The low levels of He₄H₂⁹⁺ as a piece of the simple cubic lattice

Nuclei 1–6, of charges 2, 2, 1, 1, 2, 2, are fixed at (0,0,0), (0,1,0), (1,1,0), (1,1,1), (2,1,1) and (2,2,1). An electron in ℝ³, at distances r₁, …, r₆ from them, has H = −½Δ − 2/r₁ − 2/r₂ − 1/r₃ − 1/r₄ − 2/r₅ − 2/r₆ in atomic units. Which levels lie below −4.805, and in what order?

Bounds are rounded outwards (lower ones down, upper ones up). Gaps come from the printed bounds.

The point group Ci makes the sites within {1,6}, {2,5} and {3,4} equivalent. Its 2 symmetry sectors are named here by a function that belongs to each, about the centroid, (s) being the invariant one. The second level of (s) is called 2(s). One s orbital on each of the 6 sites spans 3×(s) and 3×(x), and the 18 p orbitals span 9×(s) and 9×(x).

The table gives the distances Rᵢⱼ and, from their unrounded values, the potential of the other charges Zⱼ and ⟨H⟩ (rounded up) in each nucleus's own 1s orbital.
site | to 1 | to 2 | to 3 | to 4 | to 5 | to 6 | Σ Zⱼ/Rᵢⱼ | 1s energy
1 | 0 | 1 | 1.41 | 1.73 | 2.45 | 3 | 4.77 | −6.64
2 | 1 | 0 | 1 | 1.41 | 2.24 | 2.45 | 5.42 | −7.24
3 | 1.41 | 1 | 0 | 1 | 1.41 | 1.73 | 6.98 | −6.16

By Birman–Schwinger, the levels below −(3.1)²/2 are as many as the eigenvalues above 3.1 of Σ ZᵢPᵢₙ/n, where Zᵢ is site i's charge and Pᵢₙ projects on its shell n of Sturmians (hydrogen orbitals with exponent 3.1) in the inner product of −½Δ + 4.805. Past shell N, replacing 1/n by 0 can only lower that count, and by 1/(N+1) only raise it. The larger count is finite once 10/(N+1) < 3.1, from N = 3 on. Interval arithmetic gives these numbers of levels in each sector, and of states in all:
N | (s) | (x) | states | time
2 | ≥1 | ≥0 | ≥1 | 7 ms
3 | 1–6 | 1–6 | 2–12 | 20 ms
4 | 1–3 | 1–4 | 2–7 | 20 ms
6 | 2–3 | 3 | 5–6 | 90 ms
8 | 3 | 3 | 6 | 0.5 s
So exactly 6 states, not counting spin, lie below −4.805.

Moving the exponent from 3.1 until a count changes encloses each level E.
level | N=4 (0.2 s) | N=6 (0.3 s) | N=9 (3.4 s) | functions | last gap/(−E)
1(s) | [−8.53, −7.18] | [−8.16, −7.83] | [−8.082, −8.008] | 855 | 0.9%
2(s) | [−6.94, −4.51] | [−6.27, −5.54] | [−6.11, −5.95] | 855 | 3%
3(s) | [−6.26, −3.59] | [−5.62, −4.76] | [−5.40, −5.17] | 855 | 4%
1(x) | [−8.28, −6.05] | [−7.74, −7.15] | [−7.62, −7.49] | 855 | 2%
2(x) | [−6.83, −4.74] | [−6.08, −5.44] | [−5.89, −5.71] | 855 | 3%
3(x) | [−5.48, −4.57] | [−5.32, −5.18] | [−5.294, −5.273] | 855 | 0.4%
Of 9 pairs of levels in different sectors, these columns order 2, 6 and 8. N = 9 proves 1(s) < 1(x) < 2(s) < 2(x) < (3(s), 3(x), overlapping).

The counts are also what Lehmann's method needs. If (H−λ)(H+4.805) is negative on the span of m independent trial functions of a sector, the top m of its counted levels lie above λ. With Ritz's upper bounds, even-tempered s, p, d and f Gaussians of that symmetry give
1(s) in [−8.055710, −8.055672], 2(s) in [−6.054555, −6.054457] and 3(s) in [−5.32137, −5.32103] (456 functions, 24 s);
1(x) in [−7.572417, −7.572359], 2(x) in [−5.82464, −5.82449] and 3(x) in [−5.28848, −5.28809] (456 functions, 24 s).
Taking the better of each pair of bounds, 1(s) < 1(x) < 2(s) < 2(x) < 3(s) < 3(x).

The first excitation, to 1(x), costs between 0.483 and 0.484.

With all lengths times 2, N = 9 gives 1(s) in [−5.02, −4.60], 1(x) in [−5.00, −4.54], 2(s) in [−4.60, −3.91], 2(x) in [−4.60, −3.82], 3(s) in [−4.03, −3.75] and 3(x) in [−3.513, −3.422]. These enclosures don't show that any pair changes order.